A few dressed operators in place of all of T1 and T2: 6 electrons in 5 orbitals of thioformamide

Thioformamide (CH₃NS, SMILES NC=S). It lies in the xy plane. Bond lengths in Å: N–C 1.34; C–S 1.63. We keep 6 electrons in 5 localized RHF/cc-pVDZ orbitals, and freeze the other 26. Filled in the mean field: 1 = σ(C–S), 2 = πz(C–S), 3 = p(S). Empty: 4 = πz*(N–C–S), 5 = σ*(C–S).

H = Σ h_pq E_pq + ½ Σ (pq|rs)(E_pq E_rs − δ_qr E_ps), where E_pq = a_p†a_q + b_p†b_q, and a and b annihilate up and down electrons. Our bounds are for this finite model, defined by these rounded integrals, with h_pq = h_qp, (pq|rs) = (qp|rs) = (rs|pq) and all others zero. All energies are in millihartree.
h11 = −3152, h22 = −2370, h33 = −2307, h44 = −1944, h55 = −2081, h13 = −10, h15 = 56, h24 = −59, h35 = −9
(11|11) = 696, (11|22) = 443, (11|33) = 402, (11|44) = 455, (11|55) = 562, (22|22) = 415, (22|33) = 381, (22|44) = 361, (22|55) = 414, (33|33) = 455, (33|44) = 303, (33|55) = 397, (44|44) = 467, (44|55) = 420, (55|55) = 516
(12|12) = 47, (13|13) = 27, (14|14) = 25, (15|15) = 121, (23|23) = 20, (24|24) = 86, (25|25) = 24, (34|34) = 6, (35|35) = 23, (45|45) = 27
(11|13) = 3, (11|15) = 64, (11|24) = −46, (11|35) = 2, (22|15) = −18, (22|24) = 28, (22|35) = 2, (33|15) = −57, (33|24) = 57, (33|35) = 2, (44|13) = 3, (44|15) = 80, (44|24) = −76, (44|35) = 1, (55|13) = 1, (55|15) = 36, (55|24) = −16, (55|35) = 2
(12|14) = −18, (12|25) = −11, (12|34) = −1, (12|45) = −30, (13|15) = 1, (13|35) = −20, (14|25) = −14, (14|34) = 1, (14|45) = 19, (15|24) = −77, (15|35) = −1, (23|34) = 10, (25|45) = 1

Can we bound the energy E of the lowest singlet to within 0.1 with a few well-chosen sums of cubic operators? The variational 2-RDM (two-electron reduced density matrix) lower bound, or bootstrap, is a semidefinite program. Its unknowns are the one- and two-body moments (expectation values), and it minimizes ⟨H⟩ under conditions that the true state meets. The moments that it finds, the minimizer, need not be those of any state. They can be taken real, and averaged over spin rotations and the changes of orbitals' signs that leave H unchanged. We start with the sum rules ⟨N⟩ = 6, ⟨E_pq N⟩ = 6⟨E_pq⟩ and ⟨S²⟩ = 0, and with ⟨O†O⟩ ≥ 0 for every O that removes two electrons (the P condition), adds two (Q) or moves one (G). The three-index conditions T1 and T2 are large, so we impose them only on a few chosen operators, such as eigenvectors of their matrices at the current minimizer. Each can give a separate inequality, or a row of a small matrix, which covers their combinations too. At each step we try further conditions, shortlist them by their results, and from that list keep the cheapest that meets the target, or else the cheapest that gains at least half as much as the best.

For orbital 1, say, α1 = a1†a1, β1 = b1†b1, α1′ = 1 − α1, n1 = E11, m1 = 2 − n1, S1 is its spin, and z1 projects on zero occupation. A configuration lists the number of electrons in each orbital. The upper bound comes from a truncated configuration-interaction (CI) trial state, here CI in the configurations 22200, 20220, 11211, 21210, 02202, 20202, 22002, 10221, 12201, 02220, 00222 and 22020, at −9408.682. Its main configurations, with their weights rounded down, are 22200 96.6%, 20220 1.4%, 11211 0.96%, 21210 0.49%, 02202 0.32%, 20202 0.03%. We build several such states with the help of full CI, which is affordable here, and pick one with a small error. Full CI also guides the search, by showing how much is left to gain. Numbers are computed in floating point unless they are called proved. Proved bounds are rounded outwards. Unproved energies and gains can be off by 1 in their last digit, as we round them so that they add up. Working uses the printed numbers, an expectation value given without working uses the unrounded moments, and a 0 may be a small number rounded.

Step 1. P, Q and G give −9409.665, which leaves a gap of 0.983. We show a few of the moments, rounded, in units of 10⁻⁴. We mostly pick ones that differ a lot from the trial state's, or that a test below depends on.
moment | meaning | trial state | minimizer
n4 | electrons in πz*(N–C–S) | 446 | 477
m1m2 | holes in σ(C–S) times holes in πz(C–S) | 107 | 148
m2n4 | holes in πz(C–S) times electrons in πz*(N–C–S) | 738 | 803
n4n5 | electrons in πz*(N–C–S) times electrons in σ*(C–S) | 107 | 163
E42 | an electron from πz(C–S) to πz*(N–C–S) | −859 | −883
E51E42 | electrons from σ(C–S) to σ*(C–S) and from πz(C–S) to πz*(N–C–S) | 1818 | 1916
E52E14 | electrons from πz(C–S) to σ*(C–S) and from πz*(N–C–S) to σ(C–S) | 12 | 29
Against the trial state, the minimizer changes the terms of H that move no electrons by +2.13. Among the others, it saves most on moving two electrons from σ(C–S) and πz(C–S) to πz*(N–C–S) and σ*(C–S) (−1.61), then an electron from πz(C–S) to πz*(N–C–S) (−0.88).
With K = n4 + n5 electrons excited, ⟨K(K − 1)⟩/⟨K⟩ would be 1 for double excitations alone. It is 0.95 in the trial state and 1.12 in the minimizer, whose excitations come in larger bunches.

Erdahl's T1 condition is ⟨O†O + OO†⟩ ≥ 0 for any sum O of products of three annihilators. The three-body terms cancel. T2 is like T1, but for products of a creator followed by two annihilators.
We count one eigenvector for each spin multiplet, and mark the quartets with a star. T1's lowest eigenvalues are −29, −24, −15, −13, −3.9, −3.3, −2.3, −0.6, −0.4. T2's lowest eigenvalues are −42, −41, −39, −38, −27*, −26*, −25, −25, −20.

To find the numbered tests, we scan thousands of simple three-index inequalities at the minimizer, and pick a few that it breaks, favouring short ones with a large estimated gain.

(1) This tests the amplitude for moving two electrons from πz(C–S) and πz*(N–C–S) to σ(C–S) and σ*(C–S) with the T2 operators u = b2†a1a5, v = b5†a4a5 and w = b2†a2a4, writing (u,v) for ⟨u†v + vu†⟩.
(u,u) = ⟨α1β2′α5 + α1′β2α5′⟩ = ⟨α1′ − α1′β2′ − α1′α5 + β2′α5⟩ = 92 − 48 − 90 + 46 = 0
(v,v) = ⟨α4α5β5′ + α4′α5′β5⟩ = ⟨β5 + α4α5 − α4β5 − α5β5⟩ = 98 + 30 − 52 − 47 = 29
(w,w) = ⟨α2β2′α4 + α2′β2α4′⟩ = ⟨α2′ − α2′β2′ − α2′α4 + β2′α4⟩ = 236 − 166 − 232 + 170 = 8
(u,v) = ⟨−a1†b5†b2a4⟩ = −18
(u,w) = ⟨a1†a5†a4a2⟩ = 3
(v,w) = ⟨a2†b5†b2a5⟩ = −15
For O = 3u + 2v + w, (O,O) = 9(0) + 4(29) + 8 + 12(−18) + 6(3) + 4(−15) = −134, which is impossible. The trial state gives 12.1.

T2′ extends T2 by letting each of its two squares add its own single annihilators, on any of the same orbitals, to O. Three sets in braces give the orbitals for each of O's three factors. Eigenvectors halfway to the trial state are taken at the mean of its moments and the minimizer's. Hastings's perturbative operators are [T, a_p] for empty p and [T†, a_p] for filled p, where T = ½ Σ (pi|qj) E_pi E_qj/(ε_i + ε_j − ε_p − ε_q), over filled i, j and empty p, q, has the double excitations of first-order perturbation theory, and ε is the diagonal of the Fock matrix.
A condition's cost is its number of Lagrange multipliers: one for an equation or inequality, and r(r + 1)/2 for each spin block with r rows, which makes 1000 for P, Q and G. Its gain is the rise in the bound when we add it and solve again.
To search for good orbitals for a type of condition, we estimate the gains of many choices, solve with up to three of the most promising, and list the best. Other candidates may just take the orbitals of a numbered test. In all we solve with 14 conditions, and list 12.
condition | cost | gain
(1) alone | 1 | 0.107
7 lowest T1 eigenvectors as separate inequalities | 7 | 0.278
7 lowest T2 eigenvectors as separate inequalities | 7 | 0.237
14 lowest T2 eigenvectors as separate inequalities | 14 | 0.365
7 lowest T2 eigenvectors as one matrix | 18 | 0.262
7 lowest T2 eigenvectors halfway to the trial state as one matrix | 18 | 0.321
6 lowest T1 eigenvectors halfway to the trial state as one matrix | 21 | 0.402
7 lowest T1 eigenvectors as one matrix | 28 | 0.368
9 lowest T1 eigenvectors as one matrix | 45 | 0.390
T2 on {2,4}†{2}{1,5} | 46 | 0.130
T2′ on the commutators [H, a_p] | 120 | 0.000
T2′ on the perturbative operators | 120 | 0.003
We keep the 7 lowest T1 eigenvectors as separate inequalities, and the gap falls to 0.705.

Step 2. The unit is now 10⁻⁵.
moment | meaning | trial state | minimizer
m3 | holes in p(S) | 69 | 176
z3 | p(S) empty | 34 | 68
S3·S4 | spin correlation of p(S) and πz*(N–C–S) | 0 | −55
E51 | an electron from σ(C–S) to σ*(C–S) | −3152 | −3031
E51E42 | electrons from σ(C–S) to σ*(C–S) and from πz(C–S) to πz*(N–C–S) | 18182 | 18946

T1's lowest eigenvalues are −88, −78, −62, −61, −40, −27, −26, −0.8. T2's lowest eigenvalues are −177, −174, −154, −149, −99*, −96, −92, −89*, −86*.

(2) This tests a diagonal element of T2 on p(S) and πz*(N–C–S), with u = b3†a3a4.
(u,u) = ⟨α3β3′α4 + α3′β3α4′⟩ = ⟨α3′ − α3′β3′ − α3′α4 + β3′α4⟩ = 88 − 68 − 69 + 32 = −17, which is impossible. The trial state gives 0.

condition | cost | gain
T2 on {3}†{3}{4} | 4 | 0.030
7 lowest T1 eigenvectors as separate inequalities | 7 | 0.142
7 lowest T2 eigenvectors as separate inequalities | 7 | 0.181
7 lowest T2 eigenvectors halfway to the trial state as one matrix | 18 | 0.192
7 lowest T2 eigenvectors as one matrix | 22 | 0.192
7 lowest T1 eigenvectors as one matrix | 28 | 0.183
7 lowest T1 eigenvectors halfway to the trial state as one matrix | 28 | 0.214
T1 on {1,5}{1,5}{2,4} | 39 | 0.107
14 lowest T2 eigenvectors as one matrix | 65 | 0.245
7 lowest T1 eigenvectors in one matrix with those kept | 105 | 0.238
We keep the 7 lowest T2 eigenvectors as separate inequalities, and the gap falls to 0.524.

Step 3.
moment | meaning | trial state | minimizer
n4 | electrons in πz*(N–C–S) | 4459 | 4603
S1·S2 | spin correlation of σ(C–S) and πz(C–S) | −311 | −355
S1·S5 | spin correlation of σ(C–S) and σ*(C–S) | −654 | −691
E51² | a pair from σ(C–S) to σ*(C–S) | −11489 | −11733
E51E42 | electrons from σ(C–S) to σ*(C–S) and from πz(C–S) to πz*(N–C–S) | 18182 | 18886

T1's lowest eigenvalues are −55, −26, −25, −18, −17, −12, −9.5, −7.4, −2.0. T2's lowest eigenvalues are −80, −72, −65, −62, −57, −50, −48*, −46, −44. The lowest eigenvector of T2 begins 0.36 a4†b4a1 − 0.32 b5†b4b2 − 0.31 a2†a4b1 + 0.28 a4†a5b4 − 0.22 a2†a5b2. These terms carry 45% of its weight, and on their own give ⟨O†O + OO†⟩ = 563, so the small terms are what makes it negative.

(3) This tests the spins and occupations of σ(C–S), πz(C–S) and σ*(C–S) with the T2 operators u = b1†a1a2, v = b5†a2a5 and w = b5†a4a5.
(u,u) = ⟨α1β1′α2 + α1′β1α2′⟩ = ⟨β1′ − α1′β1′ + α1′α2′ − β1′α2′⟩ = 895 − 363 + 160 − 396 = 296
(v,v) = ⟨α2α5β5′ + α2′α5′β5⟩ = ⟨α5 − α2′α5 + α2′β5 − α5β5⟩ = 949 − 224 + 380 − 419 = 686
(w,w) = ⟨α4α5β5′ + α4′α5′β5⟩ = ⟨β5 + α4α5 − α4β5 − α5β5⟩ = 949 + 179 − 405 − 419 = 304
(u,v) = ⟨a1†b5†b1a5⟩ = 460
(u,w) = 0
(v,w) = ⟨a4†a2α5 − a4†a2β5⟩ = 42 − (−16) = 58
For O = 9u − 6v + w, (O,O) = 81(296) + 36(686) + 304 − 108(460) + 18(0) − 12(58) = −1400, which is impossible. The trial state gives 23.7.

We solve with 12 conditions, and list 11.
condition | cost | gain
(3) with any coefficients | 6 | 0.039
7 lowest T1 eigenvectors as separate inequalities | 7 | 0.032
7 lowest T2 eigenvectors as separate inequalities | 7 | 0.073
7 lowest T2 eigenvectors as one matrix | 22 | 0.076
7 lowest T1 eigenvectors as one matrix | 28 | 0.084
7 lowest T1 eigenvectors halfway to the trial state as one matrix | 28 | 0.096
14 lowest T2 eigenvectors as one matrix | 81 | 0.136
7 lowest T2 eigenvectors in one matrix with those kept | 81 | 0.161
T2 on {2,4,5}†{1}{2,5} | 99 | 0.029
7 lowest T1 eigenvectors in one matrix with those kept | 105 | 0.112
T2′ on the perturbative operators | 120 | 0.000
We keep the 7 lowest T1 eigenvectors halfway to the trial state as one matrix, and the gap falls to 0.428.

Step 4. The unit is now 10⁻⁴.
moment | meaning | trial state | minimizer
m2 | holes in πz(C–S) | 450 | 466
n4 | electrons in πz*(N–C–S) | 446 | 467
z3 | p(S) empty | 3 | 5
S3·S4 | spin correlation of p(S) and πz*(N–C–S) | 0 | −2
E51E42 | electrons from σ(C–S) to σ*(C–S) and from πz(C–S) to πz*(N–C–S) | 1818 | 1871
Against the trial state, the minimizer changes the terms of H that move no electrons by +1.19. Among the others, it saves most on moving two electrons from σ(C–S) and πz(C–S) to πz*(N–C–S) and σ*(C–S) (−0.75), then a pair from πz(C–S) to πz*(N–C–S) (−0.37), then a pair from σ(C–S) to σ*(C–S) (−0.35).

T1's lowest eigenvalues are −2.8, −2.5, −1.6, −1.0, −0.6, −0.3, −0.3, −0.1. T2's lowest eigenvalues are −5.1, −4.7, −3.8, −3.5, −3.3, −3.1, −3.0*, −2.8, −2.7. The lowest eigenvector of T2 begins 0.40 a5†b5a5 + 0.37 a2†a5b2 − 0.30 a5†b4a2 − 0.29 b5†b5b1 − 0.25 b5†b4b2. These terms carry 53% of its weight, and on their own give ⟨O†O + OO†⟩ = 25.

(4) This tests the amplitude for moving an electron from πz(C–S) to πz*(N–C–S) with the T2 operators u = b3†a3a4 and v = b3†a2a3.
(u,u) = ⟨α3β3′α4 + α3′β3α4′⟩ = ⟨α3′ − α3′β3′ − α3′α4 + β3′α4⟩ = 5 − 5 − 2 + 1 = −1, which is already impossible
(v,v) = ⟨α2α3β3′ + α2′α3′β3⟩ = ⟨β3′ + α2′α3′ − α2′β3′ − α3′β3′⟩ = 5 + 0 − 0 − 5 = 0
(u,v) = ⟨a4†a2α3′ − a4†a2β3′⟩ = 1 − 1 = 0
For O = 5u + v, (O,O) = 25(−1) + 0 + 10(0) = −25, which is impossible. The trial state gives 0.

We solve with 11 conditions, and list 10.
condition | cost | gain
lowest T1 eigenvector | 1 | 0.025
(4) with any coefficients | 3 | 0.015
7 lowest T1 eigenvectors as separate inequalities | 7 | 0.039
7 lowest T2 eigenvectors as separate inequalities | 7 | 0.094
7 lowest T2 eigenvectors as one matrix | 22 | 0.102
7 lowest T1 eigenvectors as one matrix | 28 | 0.048
T1 on {1,5}{2,4}{2,4} | 39 | 0.010
14 lowest T2 eigenvectors as one matrix | 81 | 0.134
7 lowest T2 eigenvectors in one matrix with those kept | 81 | 0.133
7 lowest T1 eigenvectors in one matrix with those kept | 231 | 0.075
We keep the 7 lowest T2 eigenvectors as separate inequalities, and the gap falls to 0.334.

Step 5.
moment | meaning | trial state | minimizer
m3 | holes in p(S) | 7 | 10
n5 | electrons in σ*(C–S) | 183 | 190
z3 | p(S) empty | 3 | 5
E51² | a pair from σ(C–S) to σ*(C–S) | −1149 | −1168
E41E52 | electrons from σ(C–S) to πz*(N–C–S) and from πz(C–S) to σ*(C–S) | −353 | −400

T1's lowest eigenvalues are −1.6, −1.2, −0.6, −0.6, −0.2, −0.2, −0.1. T2's lowest eigenvalues are −3.4, −3.1, −2.5, −2.2, −2.1, −2.0, −1.9, −1.7, −1.6*. The lowest eigenvector of T2 begins 0.40 b4†b5b2 − 0.33 b5†b5b1 + 0.27 a4†b5a2 − 0.26 a5†a5b1 + 0.23 a3†b5a3. These terms carry 46% of its weight, and on their own give ⟨O†O + OO†⟩ = 554.

(5) This tests the spins and occupations of σ(C–S) and p(S) with the T2′ operators u = b3†b1a3, v = α3′a1 and w = β3′a1.
(u,u) = ⟨β1α3β3′ + β1′α3′β3⟩ = ⟨β3′ + β1′α3′ − β1′β3′ − α3′β3′⟩ = 5 + 0 − 1 − 5 = −1, which is already impossible
(v,v) = ⟨α1α3′ + α1′α3′⟩ = ⟨α3′⟩ = 5
(w,w) = ⟨α1β3′ + α1′β3′⟩ = ⟨β3′⟩ = 5
(u,v) = ⟨a1†b3†b1a3⟩ = 0
(u,w) = ⟨−a1†b3†b1a3⟩ = 0
(v,w) = ⟨α3′β3′⟩ = 5
For O = 2u + v − w, (O,O) = 4(−1) + 5 + 5 + 4(0) − 4(0) − 2(5) = −4, which is impossible. The trial state gives 0.

condition | cost | gain
(5) with any coefficients | 6 | 0.003
7 lowest T1 eigenvectors as separate inequalities | 7 | 0.020
7 lowest T2 eigenvectors as separate inequalities | 7 | 0.030
4 lowest T1 eigenvectors halfway to the trial state as one matrix | 10 | 0.028
7 lowest T1 eigenvectors as one matrix | 28 | 0.030
7 lowest T2 eigenvectors as one matrix | 28 | 0.043
14 lowest T2 eigenvectors as one matrix | 81 | 0.052
T1 on {1,2,4}{1,2,4}{1,4,5} | 163 | 0.001
7 lowest T2 eigenvectors in one matrix with those kept | 193 | 0.099
7 lowest T1 eigenvectors in one matrix with those kept | 231 | 0.043
We keep the 14 lowest T2 eigenvectors as one matrix, and the gap falls to 0.282.

Step 6. The unit is now 10⁻⁵.
moment | meaning | trial state | minimizer
m2 | holes in πz(C–S) | 4496 | 4712
n4 | electrons in πz*(N–C–S) | 4459 | 4664
S2·S4 | spin correlation of πz(C–S) and πz*(N–C–S) | −989 | −1067
E42 | an electron from πz(C–S) to πz*(N–C–S) | −8593 | −9372
E42n4 | an electron from πz(C–S) to πz*(N–C–S), times electrons in πz*(N–C–S) | 1412 | 1567

T1's lowest eigenvalues are −12, −11, −8.3, −5.3, −4.0, −0.3. T2's lowest eigenvalues are −20, −19, −17, −15, −14, −13, −12*, −11, −11*. The lowest eigenvector of T2 begins 0.45 b1†b4b2 + 0.41 a1†a4b2 − 0.30 a4†b4a1 + 0.27 a4†a4b1 − 0.26 a2†a5b2. These terms carry 60% of its weight, and on their own give ⟨O†O + OO†⟩ = 354.

(6) This tests the amplitude for moving an electron from πz(C–S) to πz*(N–C–S) with the T2 operators u = b2†a2a4, v = b5†a4a5 and w = b4†a2a4.
(u,u) = ⟨α2β2′α4 + α2′β2α4′⟩ = ⟨α2′ − α2′β2′ − α2′α4 + β2′α4⟩ = 2356 − 1567 − 2267 + 1556 = 78
(v,v) = ⟨α4α5β5′ + α4′α5′β5⟩ = ⟨β5 + α4α5 − α4β5 − α5β5⟩ = 955 + 165 − 392 − 436 = 292
(w,w) = ⟨α2α4β4′ + α2′α4′β4⟩ = ⟨α4 − α2′α4 + α2′β4 − α4β4⟩ = 2332 − 2267 + 1556 − 1541 = 80
(u,v) = ⟨a2†b5†b2a5⟩ = −147
(u,w) = ⟨b4†b2α2′ − b4†b2α4⟩ = 777 − 783 = −6
(v,w) = ⟨a5†b4†b5a2⟩ = −49
For O = 9u + 5v + 3w, (O,O) = 81(78) + 25(292) + 9(80) + 90(−147) + 54(−6) + 30(−49) = −686, which is impossible. The trial state gives 59.

condition | cost | gain
lowest T1 eigenvector | 1 | 0.005
lowest T2 eigenvector | 1 | 0.011
6 lowest T1 eigenvectors as separate inequalities | 6 | 0.011
(6) with any coefficients | 6 | 0.002
7 lowest T2 eigenvectors as separate inequalities | 7 | 0.021
6 lowest T1 eigenvectors as one matrix | 21 | 0.016
7 lowest T2 eigenvectors as one matrix | 22 | 0.037
6 lowest T1 eigenvectors in one matrix with those kept | 210 | 0.033
7 lowest T2 eigenvectors in one matrix with those kept | 480 | 0.100
We keep the 7 lowest T2 eigenvectors in one matrix with those kept, and the gap falls to 0.182.

We stop here, at our limit of six steps.

These six additions cost 610, and fall short of the target. Leaving out each addition in turn would lose 0.000, 0.000, 0.003, 0.000, 0.000 and 0.100. For comparison, P, Q and G would leave 0.323 with all of T1 at a cost of 875, or 0.057 with all of T2′ at a cost of 10455.

For the conditions that we kept, the Lagrange multipliers write H as a constant plus terms with nonnegative expectation values (a sum-of-squares certificate, too long to print). Rounding them and the trial state, checking in exact arithmetic and rounding the result outwards proves −9408.864 ≤ E ≤ −9408.681.
Evaluating the certificate in the trial state shows where the remaining gap is, rounded so as to add up: 0.002 in P, 0.011 in Q, 0.083 in G, 0.005 in step 3's addition and 0.081 in step 6's addition. The other conditions have under 0.001 each. Full CI gives −9408.722, so 0.040 of the gap is the trial state's own error.